Which excitation classes a density-matrix bound needs: 1,2,3-trioxolane (C₂H₄O₃), (8e, 8o)

The model geometry is Cs, with these bond lengths in Å: C1–C2 1.56; C1–O3, C2–O1 1.41; O1–O2, O2–O3 1.41; C1–H1, C2–H4 1.10; C1–H2, C2–H3 1.09. Angles: O3–C1–C2 103°, O2–O3–C1 105°, H1–C1–C2 111°, H2–C1–C2 114°. Dihedrals: H1–C1–C2–O1 −119°, H2–C1–C2–O1 115°, O3–C1–C2–O1 0°, O2–O3–C1–C2 about −27°. H is the Coulomb Hamiltonian of 8 electrons in the 8 natural orbitals of a ¹A′ CASSCF/def2-SVP solution, with 16 inner orbitals (10 a′, 6 a″) kept full. This finite model is defined by its integrals in double precision, and its lower bounds say nothing about the continuum.

Orbitals (Cs labels; main atomic weights):
1 (a′): σ(C–O); O1/O3 2p 58%, C 2p 34%
2 (a″): σ(C–O); O1/O3 2p 63%, C 2p 25%
3 (a′): σ(O–O); O2 2p 55%, O1/O3 2p 40%
4 (a″): σ(O–O); O1/O3 2p 55%, O2 2p 42%
5 (a′): σ*(O–O); O1/O3 2p 46%, O2 2p 32%
6 (a″): σ*(O–O); O2 2p 50%, O1/O3 2p 39%
7 (a′): σ*(C–O); C 2p 43%, O1/O3 2p 28%
8 (a″): σ*(C–O); C 2p 43%, O1/O3 2p 22%, non-valence 10%

The determinant Φ with occupations |22220000⟩ lies at −302.1824 hartree. E is H's lowest singlet eigenvalue, in millihartree (mEh) from there, and −E will be called the correlation energy. If operators are sorted by whether each index is filled or empty in Φ, which classes tighten the lower bound?

Energy bounds are rounded outwards (lower ones down, upper ones up). The gaps and percentages that follow come from the printed numbers.

⟨H⟩ is linear in the one- and two-electron density matrices (the moments), so its minimum under conditions that every state obeys is a lower bound, here certified in interval arithmetic. The minimizing moments are called the optimum. With annihilators a, occupations n = a†a and their total N, ⟨B†B⟩ ≥ 0 for any linear combination B of monomials aa (D), a†a† (Q) or a†a (G). For aaa (T1) or a†aa (T2), the three-electron terms cancel in ⟨B†B + BB†⟩ ≥ 0. The moments are spin-invariant, and obey the sum rules ⟨X(N − 8)⟩ = ⟨XS_z⟩ = 0 for X = 1 or a†a.

Full CI (900 ¹A′ functions) gives a state Ψ with the leading weights |22220000⟩ 0.921, |22111100⟩ 0.022, |22022000⟩ 0.011, |22200200⟩ 0.010, |11220011⟩ 0.0081, |22202000⟩ 0.0042 and occupations 1.978, 1.974, 1.946, 1.940, 0.062, 0.053, 0.026, 0.021. Ψ proves E ≤ −150.117 and is numerically exact, so a lower bound's gap to that is its own slack. DQG gives E ≥ −159.74 in 0.4 s, a gap of 9.623 mEh, or 6.4% of the correlation energy.

Write o for an annihilator on the filled orbitals 1, 2, 3 and 4, and v for one on the empty 5, 6, 7 and 8. The column Φ has ⟨B†B⟩, or ⟨B†B + BB†⟩, in Φ for a monomial B on distinct spin orbitals. Moments are uncertified. Barring one class of monomials from the B of DQG gives:
class | monomials | Φ | E ≥ without it | factor on the gap
oo (D) | C(8,2) = 28 | 1 | −163.23 | ×1.36
ov (D) | 8×8 = 64 | 0 | −160.54 | ×1.08
vv (D) | C(8,2) = 28 | 0 | −163.25 | ×1.36
o†o† (Q) | C(8,2) = 28 | 0 | −162.65 | ×1.30
o†v† (Q) | 8×8 = 64 | 0 | −160.28 | ×1.06
v†v† (Q) | C(8,2) = 28 | 1 | −162.64 | ×1.30
o†o (G) | 8×8 = 64 | 0 | −506 | ×37.0
o†v (G) | 8×8 = 64 | 0 | −587 | ×45.4
v†o (G) | 8×8 = 64 | 1 | −559 | ×42.5
v†v (G) | 8×8 = 64 | 0 | −548 | ×41.3

Without vv, the optimum violates D, for example on orbitals 4 [σ(O–O)] and 6 [σ*(O–O)]. Take B₁ = a₄↓a₄↑ and B₂ = a₆↓a₆↑.
rounded mean of | Ψ | optimum
B₁†B₁ = n₄↑n₄↓ | 0.956 | 0.962
B₂†B₂ = n₆↑n₆↓ | 0.013 | 0.010
B₁†B₂ = a†₄↑a†₄↓a₆↓a₆↑ | −0.103 | −0.134
In the last column the cross term's size exceeds the Cauchy–Schwarz limit √(0.962×0.010) = 0.098. For B = B₁ + 6B₂, ⟨B†B⟩ = 0.962 + 36×0.010 − 12×0.134 = −0.286, against 0.188 in Ψ.

Without o†o†, the optimum violates Q, for example on orbitals 3 [σ(O–O)] and 5 [σ*(O–O)]. Take B₁ = a†₅↑a†₅↓ and B₂ = a†₃↑a†₃↓.
rounded mean of | Ψ | optimum
B₁†B₁ = (1−n₅↑)(1−n₅↓) = 1 − n₅↑ − n₅↓ + n₅↑n₅↓ | 0.955 | 0.960
B₂†B₂ = (1−n₃↑)(1−n₃↓) = 1 − n₃↑ − n₃↓ + n₃↑n₃↓ | 0.014 | 0.013
B₁†B₂ = a₅↓a₅↑a†₃↑a†₃↓ = a†₃↑a†₃↓a₅↓a₅↑ | −0.104 | −0.135
In the last column the cross term's size exceeds the Cauchy–Schwarz limit √(0.960×0.013) = 0.112. For B = B₁ + 6B₂, ⟨B†B⟩ = 0.960 + 36×0.013 − 12×0.135 = −0.192, against 0.211 in Ψ.

Without o†v, the optimum violates G, for example on orbitals 2 [σ(C–O)], 4 [σ(O–O)], 5 [σ*(O–O)] and 7 [σ*(C–O)]. Take B₁ = a†₅↑a₄↑, B₂ = a†₂↑a₇↑ and B₃ = a†₂↓a₇↓.
rounded mean of | Ψ | optimum
B₁†B₁ = n₄↑(1−n₅↑) = n₄↑ − n₄↑n₅↑ | 0.951 | 0.888
B₂†B₂ = (1−n₂↑)n₇↑ = n₇↑ − n₂↑n₇↑ | 0.007 | 0.061
B₃†B₃ = (1−n₂↓)n₇↓ = n₇↓ − n₂↓n₇↓ | 0.007 | 0.061
B₁†B₂ = a†₄↑a₅↑a†₂↑a₇↑ = −a†₂↑a†₄↑a₇↑a₅↑ | −0.022 | −0.241
B₁†B₃ = a†₄↑a₅↑a†₂↓a₇↓ = −a†₂↓a†₄↑a₇↓a₅↑ | −0.029 | −0.237
B₂†B₃ = a†₇↑a₂↑a†₂↓a₇↓ = −a†₂↓a†₇↑a₇↓a₂↑ | 0.001 | −0.013
For B = B₁ + 2B₂ + 2B₃, the last column gives ⟨B†B⟩ = 0.888 + 4×0.061 + 4×0.061 − 4×0.241 − 4×0.237 − 8×0.013 = −0.640, against 0.811 in Ψ.

Now add one three-index class to DQG. An eigenvalue is the least value of a condition's mean square over B with coefficients of norm 1, here at the DQG optimum (– if above −10⁻⁵).
class | monomials | Φ | eigenvalue | E ≥ | gap closed
ooo (T1) | C(8,3) = 56 | 1 | – | −159.74 | 0%
oov (T1) | C(8,2)×8 = 224 | 0 | −0.0051 | −155.65 | 43%
ovv (T1) | 8×C(8,2) = 224 | 0 | −0.0055 | −155.96 | 39%
vvv (T1) | C(8,3) = 56 | 1 | – | −159.74 | 0%
o†oo (T2) | 8×C(8,2) = 224 | 0 | −0.00086 | −159.74 | 0%
o†ov (T2) | 8×8×8 = 512 | 0 | −0.0069 | −155.62 | 43%
o†vv (T2) | 8×C(8,2) = 224 | 1 | – | −159.74 | 0%
v†oo (T2) | 8×C(8,2) = 224 | 1 | – | −159.74 | 0%
v†ov (T2) | 8×8×8 = 512 | 0 | −0.0058 | −155.87 | 40%
v†vv (T2) | 8×C(8,2) = 224 | 0 | – | −159.74 | 0%

Within o†ov, the DQG optimum violates T2, for example on orbitals 3, 4 [σ(O–O)] and 6 [σ*(O–O)]. Take B₁ = a†₄↓a₆↑a₃↑ and B₂ = a†₃↓a₆↑a₄↑ (braces are anticommutators).
rounded mean of | Ψ | DQG
{B₁†, B₁} = n₃↑(1−n₄↓)n₆↑ + (1−n₃↑)n₄↓(1−n₆↑) = n₄↓ − n₃↑n₄↓ + n₃↑n₆↑ − n₄↓n₆↑ | 0.0227 | 0.0295
{B₂†, B₂} = (1−n₃↓)n₄↑n₆↑ + n₃↓(1−n₄↑)(1−n₆↑) | 0.0086 | 0.0010
{B₁†, B₂} = −[n₆↑ + (1−n₆↑)]a†₃↑a†₃↓a₄↓a₄↑ = −a†₃↑a†₃↓a₄↓a₄↑ | −0.0113 | −0.0113
In the last column the cross term's size exceeds the Cauchy–Schwarz limit √(0.0295×0.0010) = 0.0054. For B = B₁ + 2B₂, ⟨B†B + BB†⟩ = 0.0295 + 4×0.0010 − 4×0.0113 = −0.0117, against 0.0119 in Ψ. Alone, this 2×2 block gives E ≥ −159.68, closing 0.6% of the gap.

Two classes in the same B also bring their cross terms. The best six of the 21 pairs within T1 or T2:
pair | their separate shares | E ≥ | gap closed
oov with ovv | 43% and 39% | −154.32 | 56%
o†oo with v†ov | 0% and 40% | −154.48 | 55%
o†vv with v†ov | 0% and 40% | −154.49 | 55%
o†ov with v†vv | 43% and 0% | −154.51 | 54%
o†ov with v†ov | 43% and 40% | −154.54 | 54%
o†ov with v†oo | 43% and 0% | −154.78 | 52%

Across oov and ovv, the DQG optimum violates T1, for example on orbitals 2 [σ(C–O)], 3, 4 [σ(O–O)], 5, 6 [σ*(O–O)] and 7 [σ*(C–O)]. Take B₁ = a₅↑a₄↑a₂↓, B₂ = a₆↑a₃↑a₂↓ and B₃ = a₇↑a₆↓a₄↑, with {B₂†, B₃} = 0.
rounded mean of | Ψ | DQG
{B₁†, B₁} = n₂↓n₄↑n₅↑ + (1−n₂↓)(1−n₄↑)(1−n₅↑) = 1 − n₂↓ − n₄↑ − n₅↑ + n₂↓n₄↑ + n₂↓n₅↑ + n₄↑n₅↑ | 0.01919 | 0.02089
{B₂†, B₂} = n₂↓n₃↑n₆↑ + (1−n₂↓)(1−n₃↑)(1−n₆↑) | 0.01850 | 0.01722
{B₃†, B₃} = n₄↑n₆↓n₇↑ + (1−n₄↑)(1−n₆↓)(1−n₇↑) | 0.01463 | 0.00534
{B₁†, B₂} = [n₂↓ + (1−n₂↓)]a†₄↑a†₅↑a₆↑a₃↑ = a†₄↑a†₅↑a₆↑a₃↑ | −0.01771 | −0.01898
{B₁†, B₃} = −[n₄↑ + (1−n₄↑)]a†₂↓a†₅↑a₇↑a₆↓ = −a†₂↓a†₅↑a₇↑a₆↓ | −0.00004 | −0.00084
For B = 7B₁ + 8B₂ + B₃, the last column gives ⟨B†B + BB†⟩ = 49×0.02089 + 64×0.01722 + 0.00534 − 112×0.01898 − 14×0.00084 = −0.00649, against 0.15486 in Ψ. Alone, this 3×3 block gains next to nothing.

Across o†oo and v†ov, the DQG optimum violates T2, for example on orbitals 3, 4 [σ(O–O)] and 5, 6 [σ*(O–O)]. Take B₁ = a†₆↓a₅↑a₄↑, B₂ = a†₅↓a₅↑a₃↑ and B₃ = a†₄↓a₄↑a₃↑.
rounded mean of | Ψ | DQG
{B₁†, B₁} = n₄↑n₅↑(1−n₆↓) + (1−n₄↑)(1−n₅↑)n₆↓ = n₆↓ + n₄↑n₅↑ − n₄↑n₆↓ − n₅↑n₆↓ | 0.0229 | 0.0296
{B₂†, B₂} = n₃↑n₅↑(1−n₅↓) + (1−n₃↑)(1−n₅↑)n₅↓ | 0.0107 | 0.0087
{B₃†, B₃} = n₃↑n₄↑(1−n₄↓) + (1−n₃↑)(1−n₄↑)n₄↓ | 0.0037 | 0.0019
{B₁†, B₂} = −[n₅↑ + (1−n₅↑)]a†₄↑a†₅↓a₆↓a₃↑ = −a†₄↑a†₅↓a₆↓a₃↑ | 0.0130 | 0.0129
{B₁†, B₃} = −[n₄↑ + (1−n₄↑)]a†₄↓a†₅↑a₆↓a₃↑ = −a†₄↓a†₅↑a₆↓a₃↑ | 0.0047 | 0.0061
{B₂†, B₃} = [n₃↑ + (1−n₃↑)]a†₄↓a†₅↑a₅↓a₄↑ = a†₄↓a†₅↑a₅↓a₄↑ | 0.0007 | −0.0012
For B = B₁ − B₂ − 2B₃, the last column gives ⟨B†B + BB†⟩ = 0.0296 + 0.0087 + 4×0.0019 − 2×0.0129 − 4×0.0061 − 4×0.0012 = −0.0091, against 0.0064 in Ψ. Alone, this 3×3 block gives E ≥ −159.59, closing 1.6% of the gap.

From the best pair, classes are added according to the eigenvalue that they expose at the last optimum.
added | eigenvalue | spin-adapted operators | E ≥ | gap over −E | DQG gap closed | seconds
oov, ovv | −0.0063 | 176 | −154.32 | 2.8% | 56% | 0.7
ooo | −0.00069 | 200 | −153.71 | 2.4% | 63% | 0.8
o†vv, v†ov | −0.0012 | 480 | −153.21 | 2.1% | 68% | 1.4
o†oo | −0.00068 | 568 | −152.43 | 1.5% | 76% | 1.9
o†ov | −0.00071 | 760 | −151.671 | 1.0% | 84% | 4.0
v†vv | −0.00036 | 848 | −151.051 | 0.62% | 90% | 5.3
v†oo | −0.00017 | 936 | −150.752 | 0.42% | 93% | 6.4
vvv | not calculated | 960 | −150.747 | 0.42% | 93% | 6.1

With 18% of the operators, oov and ovv bring 60% of what all of T1 and T2 bring.